A Schur complement for the spin-1 XXZ model on the complete bipartite graph of 3 + 4 sites

The bonds ⟨ij⟩ are 1–4, 1–5, 1–6, 1–7, 2–4, 2–5, 2–6, 2–7, 3–4, 3–5, 3–6, 3–7. H = Σ J [SᵢˣSⱼˣ + SᵢʸSⱼʸ + Δ SᵢᶻSⱼᶻ], in the sector whose total Sᶻ is N below its maximum. Enclose the lowest eigenvalue E₀ for
  (a) N = 2; J = 2; Δ = 2
  (b) N = 2; J = 2; Δ = 3

Bounds, including intermediate ones, are rounded outwards (lower ones down, upper ones up). Percentages come from the rounded numbers as printed.

(a) Turn sites 1, 2 and 3 by π about z, which reverses the sign of the transverse terms (Marshall). Label each site by its number m of steps down from Sᶻ = 1, and write each coefficient as ψ times the root of the product of the binomial coefficients C(2, m). No off-diagonal element is positive, so by Perron–Frobenius some ground state is nonnegative and has every symmetry. Up to the site permutations (4 5 6 7), (1 2), (1 3) and (4 5), the amplitudes (with their weights) are ψ₁ on 2000000 (3), ψ₂ on 1100000 (12), ψ₃ on 1001000 (48), ψ₄ on 0002000 (4), ψ₅ on 0001100 (24). The weight w counts the configurations that share an amplitude, times that product. H is symmetric for the squared norm Σ wψ², and ⟨H⟩ = Σ wψ(Hψ)/Σ wψ². On the amplitudes, H acts as
  (Hψ)₁ = 16ψ₁ − 16ψ₃
  (Hψ)₂ = 16ψ₂ − 16ψ₃
  (Hψ)₃ = −ψ₁ − 4ψ₂ + 24ψ₃ − ψ₄ − 6ψ₅
  (Hψ)₄ = −12ψ₃ + 24ψ₄
  (Hψ)₅ = −12ψ₃ + 24ψ₅

Single out ψ₁, which has the lowest diagonal entry. Call its index a, and write Hₐₖ for the coefficient of ψₖ in (Hψ)ₐ. The block Q of the other amplitudes has no positive off-diagonal element. So for any positive vector u, it exceeds the diagonal matrix of the ratios dₖ = (Qu)ₖ/uₖ by a sum of squares. Eliminating those amplitudes then proves H ≥ E, if E is below every dₖ and Σₖ HₐₖHₖₐ/(dₖ − E) ≤ Hₐₐ − E. With u = (27, 13, 10, 10) the ratios are 224/27, 134/13, 42/5, 42/5, and E = 8.24 passes:
  16/(134/13 − 8.24) ≤ 7.7381 ≤ 16 − 8.24 = 7.76.

For an upper bound, ψ = (8, 8, 4, 3, 3) has Hψ = (64, 64, 35, 24, 24) and ⟨H⟩ = (1536 + 6144 + 6720 + 288 + 1728)/(192 + 768 + 768 + 36 + 216) = 456/55 ≤ 8.2910. Ignoring the degeneracy H₁₁ = H₂₂, second-order perturbation theory, Hₐₐ − Σₖ HₐₖHₖₐ/(Hₖₖ − Hₐₐ), gives 16 − 2 = 14, provably too high.

Hence 8.24 ≤ E₀ ≤ 8.2910, a gap of 0.66% of the trial energy's depth below the best unsymmetrized configuration (at 16). Numerically (uncertified) E₀ ≈ 8.2851, so the lower bound has 88% of the slack.

(b) Now
  (Hψ)₁ = 24ψ₁ − 16ψ₃
  (Hψ)₂ = 24ψ₂ − 16ψ₃
  (Hψ)₃ = −ψ₁ − 4ψ₂ + 36ψ₃ − ψ₄ − 6ψ₅
  (Hψ)₄ = −12ψ₃ + 36ψ₄
  (Hψ)₅ = −12ψ₃ + 36ψ₅

Single out ψ₁. With u = (8, 3, 2, 2) the ratios are 18, 62/3, 18, 18, and E = 17.99 passes:
  16/(62/3 − 17.99) ≤ 5.9776 ≤ 24 − 17.99 = 6.01.

For an upper bound, ψ = (8, 8, 3, 2, 2) has Hψ = (144, 144, 54, 36, 36) and ⟨H⟩ = (3456 + 13824 + 7776 + 288 + 1728)/(192 + 768 + 432 + 16 + 96) = 18. Ignoring the degeneracy H₁₁ = H₂₂, second-order perturbation theory gives 24 − 4/3 ≈ 22.667, provably too high.

Hence 17.99 ≤ E₀ ≤ 18, a gap of 0.17% of the trial energy's depth below the best unsymmetrized configuration (at 24). Numerically E₀ ≈ 18.0000, so the lower bound has all of the slack.